Low levels of the arctan-regularized Coulomb potential in six dimensions, bounded by tangent power laws

In the continuum in six dimensions, H = −½∇² + V(r) in atomic units, with V(r) = −arctan(0.25r)/r. A level (n,ℓ) has n radial nodes and angular momentum ℓ. Bound (0,0), (0,1), (1,0), (0,2), (1,1), (1,2), (0,4), (2,1) and (1,3), with errors relative to each level's binding energy.

Bounds are rounded outwards (lower ones down, upper ones up). Errors and gaps come from the printed numbers.

Here V′ = arctan(0.25r)/r² − 4/(r(16 + r²)) is positive, and V″ = 16(8 + r²)/(r²(16 + r²)²) − 2 arctan(0.25r)/r³. If V is a convex function of h(r), each tangent c + a h lies below V and bounds every level from below, by min–max. Concavity gives upper bounds. Any contact radius t is valid. The tables round the best t, and give the tangent's a and c, the level in the potential a h, and the bound that results. Errors are measured from the middle of the node count's intervals, in the last table.

For h = −1/r, rV″ + 2V′ = 8r/(16 + r²)² is positive, so V is convex in h. Then a = arctan(0.25t) − 4t/(16 + t²) and c = −4/(16 + t²). The Coulomb levels give E ≥ c − 0.5a²/N², with N = n + ℓ + 2.5. This is best where t³V′ = t arctan(0.25t) − 4t²/(16 + t²) equals N².
level | N | t | a | c | level of a h | lower | error
(0,0) | 2.5 | 8.4 | 0.7382 | −0.04621 | −0.04360 | −0.0899 | 7.5%
(0,1) | 3.5 | 12.6 | 0.9750 | −0.02289 | −0.03880 | −0.0617 | 4.6%
(1,0) | 3.5 | 12.6 | 0.9750 | −0.02289 | −0.03880 | −0.0617 | 17%
(0,2) | 4.5 | 17.8 | 1.1358 | −0.01202 | −0.03185 | −0.0439 | 2.9%
(1,1) | 4.5 | 17.8 | 1.1358 | −0.01202 | −0.03185 | −0.0439 | 10%
(1,2) | 5.5 | 24 | 1.2435 | −0.00676 | −0.02556 | −0.0324 | 6.8%
(0,4) | 6.5 | 32 | 1.32336 | −0.003846 | −0.020725 | −0.02458 | 1.3%
(2,1) | 5.5 | 24 | 1.2435 | −0.00676 | −0.02556 | −0.0324 | 13%
(1,3) | 6.5 | 32 | 1.32336 | −0.003846 | −0.020725 | −0.02458 | 4.3%

For h = r², rV″ − V′ = 4(48 + 5r²)/(r(16 + r²)²) − 3 arctan(0.25r)/r² is negative, so V is concave in h. Then a = 0.5(arctan(0.25t)/t − 4/(16 + t²))/t² and c = 2/(16 + t²) − 1.5 arctan(0.25t)/t. The oscillator gives E ≤ c + M√(0.5a), with M = 4n + 2ℓ + 6. This is best where t³V′ = t arctan(0.25t) − 4t²/(16 + t²) equals 0.25M².
level | M | t | a | c | level of a h | upper | error
(0,0) | 6 | 10.4 | 0.00038608 | −0.15749 | 0.08336 | −0.0741 | 11%
(0,1) | 8 | 15.1 | 0.00015456 | −0.12212 | 0.07033 | −0.0517 | 12%
(1,0) | 10 | 21 | 0.00006472 | −0.09438 | 0.05689 | −0.0374 | 29%
(0,2) | 10 | 21 | 0.00006472 | −0.09438 | 0.05689 | −0.0374 | 12%
(1,1) | 12 | 28 | 0.00002936 | −0.07405 | 0.04598 | −0.0280 | 30%
(1,2) | 14 | 36 | 0.00001447 | −0.05931 | 0.03766 | −0.0216 | 29%
(0,4) | 14 | 36 | 0.00001447 | −0.05931 | 0.03766 | −0.0216 | 11%
(2,1) | 16 | 46 | 7.180×10⁻⁶ | −0.04746 | 0.03032 | −0.0171 | 40%
(1,3) | 16 | 46 | 7.180×10⁻⁶ | −0.04746 | 0.03032 | −0.0171 | 27%

A validated node count gives the true levels. They are shown with the gap between the best bounds above, the uncertified mean radius, and the local power 1 + rV″/V′ there:
level | E between | envelope gap | ⟨r⟩ | power
(0,0) | −0.08362 and −0.08361 | 19% | 10.2 | −0.31
(0,1) | −0.05898 and −0.05897 | 17% | 14.5 | −0.54
(1,0) | −0.05284 and −0.05283 | 46% | 18.4 | −0.66
(0,2) | −0.04265 and −0.04264 | 15% | 20.0 | −0.69
(1,1) | −0.03978 and −0.03977 | 40% | 24.2 | −0.75
(1,2) | −0.03035 and −0.03034 | 36% | 31.2 | −0.81
(0,4) | −0.024276 and −0.024275 | 12% | 34.6 | −0.83
(2,1) | −0.02861 and −0.02860 | 53% | 35.8 | −0.84
(1,3) | −0.023572 and −0.023571 | 32% | 39.5 | −0.86

Of the eight steps between these levels in order of energy, the envelopes prove (0,0) < (0,1).